Bottom of the lowest band, from local energies, in a body-centred orthorhombic lattice with space group Ibam

A particle in the infinite continuum has H = −∇² + V, where

V = −6 C₁ + 5 C₂
C₁ = cos x cos y
C₂ = sin x sin 2y cos z

The coordinates are the phases bᵢ·r of the conventional cell's reciprocal basis, so ∇² = ∂x² + 1.5∂y² + 2∂z², with energies in units of ħ²b₁²/2m. Reciprocal vectors G = (h, j, l) have integer entries with h + j + l even, and |G|² = h² + 1.5j² + 2l². Bound the least energy E₀, which is measured from V's mean.

Bounds are rounded outwards (lower ones down, upper ones up). Percentages come from the printed numbers.

Term by term V ≥ −(6×1 + 5×1) = −11, and subdividing the cell proves V ≥ v = −6.81. To improve on E₀ ≥ −6.81, write H = (∇ + ∇S)†·(∇ + ∇S) + ε, with S real and periodic. Here ε = V + ∇²S − |∇S|² is the local energy of exp(−S). The first term is nonnegative and annihilates exp(−S), so min ε ≤ E₀ ≤ max ε (Barta).

Build S from C₁ and C₂. Each symmetrized wave C below has −∇²C = tC, so its coefficient in ∇Cᵢ·∇Cⱼ is that in CᵢCⱼ times (tᵢ + tⱼ − t)/2.

wave | t | size at most
C₁ | 2.5 | 1
C₂ | 9 | 1
C₃ = cos 2x | 4 | 1
C₄ = cos 2y | 6 | 1
C₅ = sin 2x sin y cos z | 7.5 | 1
C₆ = cos 2z | 8 | 1
C₇ = cos 2x cos 2y | 10 | 1
C₈ = cos 2x cos 2z | 12 | 1
C₉ = sin 2x sin 3y cos z | 19.5 | 1
C₁₀ = cos 4y | 24 | 1
C₁₁ = cos 2x cos 4y | 28 | 1
C₁₂ = cos 4y cos 2z | 32 | 1
C₁₃ = cos 2x cos 4y cos 2z | 36 | 1

C₁² = 1/4 + (1/4) C₃ + (1/4) C₄ + (1/4) C₇, so |∇C₁|² = 5/8 + (1/8) C₃ − (1/8) C₄ − (5/8) C₇
C₁C₂ = (1/4) C₅ + (1/4) C₉, so ∇C₁·∇C₂ = (1/2) C₅ − C₉
C₂² = 1/8 − (1/8) C₃ + (1/8) C₆ − (1/8) C₈ − (1/8) C₁₀ + (1/8) C₁₁ − (1/8) C₁₂ + (1/8) C₁₃, so |∇C₂|² = 9/8 − (7/8) C₃ + (5/8) C₆ − (3/8) C₈ + (3/8) C₁₀ − (5/8) C₁₁ + (7/8) C₁₂ − (9/8) C₁₃

For S = s₁C₁ + s₂C₂, ε has mean −0.625 s₁² − 1.125 s₂², and its terms include C₁ times −6 − 2.5 s₁ and C₂ times 5 − 9 s₂.

The coefficients −2.4 and 5/9 would make ∇²S cancel V. Tuned for a term-by-term estimate, S = −0.34 C₁ + 0.55 C₂ gives
ε = −0.4125625 − 5.15 C₁ + 0.05 C₂ + 0.2502375 C₃ + 0.01445 C₄ + 0.187 C₅ − 0.1890625 C₆ + 0.07225 C₇ + 0.1134375 C₈ − 0.374 C₉ − 0.1134375 C₁₀ + 0.1890625 C₁₁ − 0.2646875 C₁₂ + 0.3403125 C₁₃.
The waves add up to at most 7.308 in size, so E₀ ≥ −7.73, which is no better than v.

Tuned for the true minimum, S = −C₁ + 0.4 C₂ gives
ε = −0.805 − 3.5 C₁ + 1.4 C₂ + 0.015 C₃ + 0.125 C₄ + 0.4 C₅ − 0.1 C₆ + 0.625 C₇ + 0.06 C₈ − 0.8 C₉ − 0.06 C₁₀ + 0.1 C₁₁ − 0.14 C₁₂ + 0.18 C₁₃.
At (0, 0, 0), ε ≈ −3.50, and subdivision proves −3.56 ≤ ε ≤ 3.6 everywhere.

Since min ε is concave in S, it can be maximized numerically, and then proved by subdivision. The listed waves join S in order of their terms' sizes in the last ε above. The shortfall is measured from the upper end of −2.7057 ≤ E₀ ≤ −2.7056, which Ritz's method and a Schur complement give in 571 fully symmetric functions (the ground state is positive, so it has that symmetry).

waves in S | rounded coefficients of C₁, C₂ | E₀ ≥ | relative shortfall | time
C₁ and C₂ | −1.0, 0.40 | −3.513 | 30% | 0.2 s
+ C₇, C₉ | −1.3, 0.51 | −3.258 | 20% | 1.0 s
+ C₅, C₁₂, C₁₃ | −1.5, 0.42 | −3.046 | 13% | 4.0 s
+ C₃, C₄, C₆, C₈, C₁₀, C₁₁ | −1.6, 0.41 | −2.892 | 6.9% | 0.8 s
+ 13 more from the previous row's ε | −1.8, 0.45 | −2.772 | 2.5% | 1.0 s

Add one wave to C₁ and C₂ and optimize again, for six of the eleven others. C₄ with a rounded coefficient of 0.023 gives E₀ ≥ −3.474 (removing 4.8% of the shortfall), C₅ with 0.091 gives −3.403 (14%) and C₉ with −0.023 gives −3.431 (10%). C₇, C₁₂ and C₁₃ each remove little or nothing.

Second-order perturbation theory gives −6²×(1/4)/2.5 − 5²×(1/8)/9 ≈ −3.947, which is provably too low, by about 46% of |E₀|.